Casimir inequalities for a spin-½ Heisenberg strip with four sites, two pentagons and one hexagon per cell

Each cell n ∈ ℤ has spins aₙ, bₙ, cₙ and dₙ of length ½ (ħ = 1), and

H = Σₙ [aₙ·bₙ + aₙ·cₙ + aₙ·dₙ + bₙ·aₙ₊₁ + cₙ·bₙ₊₁ + dₙ·cₙ₊₁].

Bound the ground-state energy per cell, e, in exact rationals by adding angular momenta.

Bounds and percentage ranges are rounded outwards (lower ends down, upper ends up), but a fraction's decimal after ≈ is rounded to the nearest. The gap and percentages come from the printed bounds.

Averaged over n, let x = ⟨aₙ·bₙ⟩, y = ⟨aₙ·cₙ⟩, z = ⟨aₙ·dₙ⟩, u = ⟨bₙ·aₙ₊₁⟩, v = ⟨cₙ·bₙ₊₁⟩ and w = ⟨dₙ·cₙ₊₁⟩, so that e = x + y + z + u + v + w. A block here is two groups of spins, with one coupling inside each and one between them. The pairs in a group of total length A add up to [A(A + 1) − Σs(s + 1)]/2, and groups of lengths A ≥ B have a scalar product in [−B(A + 1), AB]. A block's lowest level is a linear inequality on the means, and a linear program combines these.

Single bonds give x ≥ −3/4, y ≥ −3/4, z ≥ −3/4, u ≥ −3/4, v ≥ −3/4 and w ≥ −3/4, so e ≥ −3/4 − 3/4 − 3/4 − 3/4 − 3/4 − 3/4 = −9/2 = −4.5.

Blocks of three spins:
- a₁·(b₁ + d₁) ≥ −½×(1 + 1), so x + z ≥ −1 (the last optimum had −3/2).
- c₂·(d₁ + a₂) ≥ −½×(1 + 1), so y + w ≥ −1 (was −3/2).
- b₂·(c₁ + a₃) ≥ −½×(1 + 1), so u + v ≥ −1 (was −3/2).
Then e = (x + z) + (y + w) + (u + v) ≥ −1 − 1 − 1 = −3. An optimal point is x = −1/2, y = −1/2, z = −1/2, u = −1/2, v = −1/2, w = −1/2.

Blocks of four spins:
- a₂·(b₁ + b₂ + d₂) ≥ −½×(3/2 + 1), so x + z + u ≥ −5/4 (was −3/2).
- c₂·(d₁ + a₂ + b₃) ≥ −½×(3/2 + 1), so y + v + w ≥ −5/4 (was −3/2).
Then e = (x + z + u) + (y + v + w) ≥ −5/4 − 5/4 = −5/2 = −2.5. An optimal point is x = −1/4, y = −1/4, z = −1/4, u = −3/4, v = −1/4, w = −3/4. Such blocks of five or six gain nothing in x, y, z, u, v and w alone.

All two-group blocks of up to six among seven consecutive spins (ordered a₁, b₁, c₁, d₁, a₂, …), with 24 unknowns, give e ≥ −2.2841 from 23 inequalities, a separate certificate that is not printed.

From above, take products of blocks in which two groups at full length are coupled to their least total spin. The projection theorem gives the moments, and a bond between blocks has their product. Periods of 1 and 2 cells were searched.
- Single spins, repeated every cell: point a₁, c₁ up and b₁, d₁ down. Then x = −1/4, y = 1/4, z = −1/4, u = −1/4, v = −1/4 and w = −1/4, so e ≤ −1.
- Pairs, repeated every cell: couple a₁ with b₁ to a singlet, so that ⟨a₁·b₁⟩ = −3/4; likewise d₁ with c₂. Then x = −3/4, y = 0, z = 0, u = 0, v = 0 and w = −3/4, so e ≤ −3/2 = −1.5.
- Up to five spins, repeated every two cells: couple a₁ + c₂ (spin 1) with d₁ to total spin ½, pointing up, so that, for example, ⟨a₁·d₁⟩ = −1/2, ⟨aᶻ₁⟩ = 1/3 and ⟨dᶻ₁⟩ = −1/6; likewise b₁ + b₂ with a₂, pointing down; couple d₂ with c₃ to a singlet, so that ⟨d₂·c₃⟩ = −3/4. Then x = (−1/9 − 1/2)/2 = −11/36, y = (0 + 1/18)/2 = 1/36, z = (−1/2 + 0)/2 = −1/4, u = (−1/2 − 1/9)/2 = −11/36, v = (0 − 1/9)/2 = −1/18 and w = (−1/2 − 3/4)/2 = −5/8, so e ≤ −109/72 ≈ −1.5139.

Numerically, weighted clusters of 13 spins certify e ≥ −2.072 (0.4 s for the best cluster tried), and a matrix-product state of bond dimension 32 certifies e ≤ −1.928 (2 s). The gap between the rational bounds −2.2841 (from all two-group blocks) and −109/72 is 0.770, about 40% of |e| ≈ 1.928. By the numerical bounds, the rational lower bound's own error is 27 to 47% of that gap.

The matrix-product state has x = −0.171, y = −0.268, z = −0.507, u = −0.190, v = −0.512 and w = −0.281 (uncertified). Its excess over −5/2 is the sum of each inequality's slack times its multiplier:

inequality | slack | multiplier | product
x + z + u ≥ −5/4 | 0.382 | 1 | 0.382
y + v + w ≥ −5/4 | 0.189 | 1 | 0.189

These products, from the rounded means, add up to 0.571.

With coupling J on the w bonds, e = x + y + z + u + v + Jw. Keep to coupled pairs. Other blocks then matter too:
- c₁·(a₁ + b₂) ≥ −½×(1 + 1), so y + v ≥ −1.

J | optimal x, y, z, u, v, w | e ≥
0 to 1 | −1/4, −1/4, −3/4, −1/4, −3/4, −1/4 | −9/4 − (1/4)J
1 to 4 | −3/4, −1/4, −1/4, −1/4, −1/4, −3/4 | −7/4 − (3/4)J